Ground state of 10 particles with the Yukawa repulsion exp(−2r)/r on a sphere under gravity

10 identical classical particles lie on the sphere ρ² + z² = 1, each with the energy U = 5(1 + z) (ρ is the distance from the z axis). Each of the 45 pairs adds v = exp(−2r)/r, with r the straight-line distance. Enclose the lowest energy E₀ over all configurations.

Bounds, including the cost of any other n, are rounded outwards (lower ones down, upper ones up). Gaps come from the printed bounds.

The tangent in r² at r = 1.49 gives v ≥ 0.10192 − 0.030557r² (rounded outwards). All points lie in a ball of squared radius 1, so Σ_pairs r² ≤ 100, while U ≥ 0, and E₀ ≥ 1.5.

The best of 600 numerical descents (point group Cs), with its particles grouped by place on the meridian, and with distances and energies from the unrounded positions:
particles | ρ | z | azimuths φ (°) | nearest r | ΣU | Σv within
7 | 0.71 to 0.79 | −0.71 to −0.61 | 0 53 102 156 205 258 309 | 0.58 to 0.65 | 12.0007 | 3.6805
3 | 0.32 | −0.947 | 9 129 250 | 0.555 | 0.7897 | 1.7843
Pairs between rows add 5.9138. The total, verified and rounded up, gives E₀ ≤ 24.169.

Let K(x, x′) = Σ_m K_m(s, s′) cos m(φ − φ′), s being the place on the meridian. If each K_m is a positive semidefinite form in a few functions of s, then Σ_ij K, with i = j included, is a sum of squares. Subtracting it and sharing the one-body terms among the pairs gives E₀ ≥ 45 min [v − 2K(x, x′) + W(x) + W(x′)] with W = [U − K(x, x)]/9. With functions adapted to the trial configuration above, a semidefinite program picks K at sampled positions, and the minimum is then bounded rigorously on small cells that cover all positions. Its dual, the relaxed optimum, is a pair distribution that no configuration need have. The table gives its (uncertified) particle count and mean z in zones cut midway between the rows above. Gaps are relative to 10a|v′(a)| = 11.5, with a = 0.584 the median nearest distance.
functions for m = 0, 1, … | relaxed optimum | lower bound | gap | seconds
4 2 | 9.98 at −0.79, 0.02 at −0.93 | 18.39 | 50% | 5.6
5 2 2 | 5.51 at −0.67, 4.49 at −0.9 | 21.63 | 22% | 5.1
7 4 3 2 1 | 6.13 at −0.65, 3.87 at −0.92 | 23.639 | 4.6% | 5.8
9 7 5 4 3 2 1 | 6.86 at −0.66, 3.14 at −0.94 | 24.107 | 0.54% | 8.3
11 9 8 7 6 5 4 3 2 1 | 7 at −0.66, 3 at −0.95 | 24.148 | 0.18% | 9.0

Of the best kernel's gap of 0.021 (with shares from unrounded values), 10% is the trial's Σ_ij K, led by m = 1 (4%) and m = 3 (3%). Passing from sampled positions to whole cells loses 57%, and the rest is pairs above the minimum.

The number n of particles with z > cos(13π/16) ≈ −0.831 is 7 in the trial and 7 in the best kernel's relaxed optimum. Once n is fixed, pairs with two, one or no particles there can have separate minima. For n = 7 a new kernel gives 21 × 0.5368829 + 21 × 0.536122 + 3 × 0.537302 ≥ 24.145. One more kernel is made for n = 0 to 6 together and one for n = 8 to 10 together (35 s in all), and each n takes the best bound from any kernel, the earlier ones included:
n | E, at least
0 to 4 | 24.355
5 | 24.271
6 | 24.196
7 | 24.148
8 | 24.246
9 | 24.386
10 | 24.452
Every ground state thus has n = 7, and any other n costs at least 0.027 more. In all, 24.148 ≤ E₀ ≤ 24.169, a gap of 0.18% against the tangent's 197%.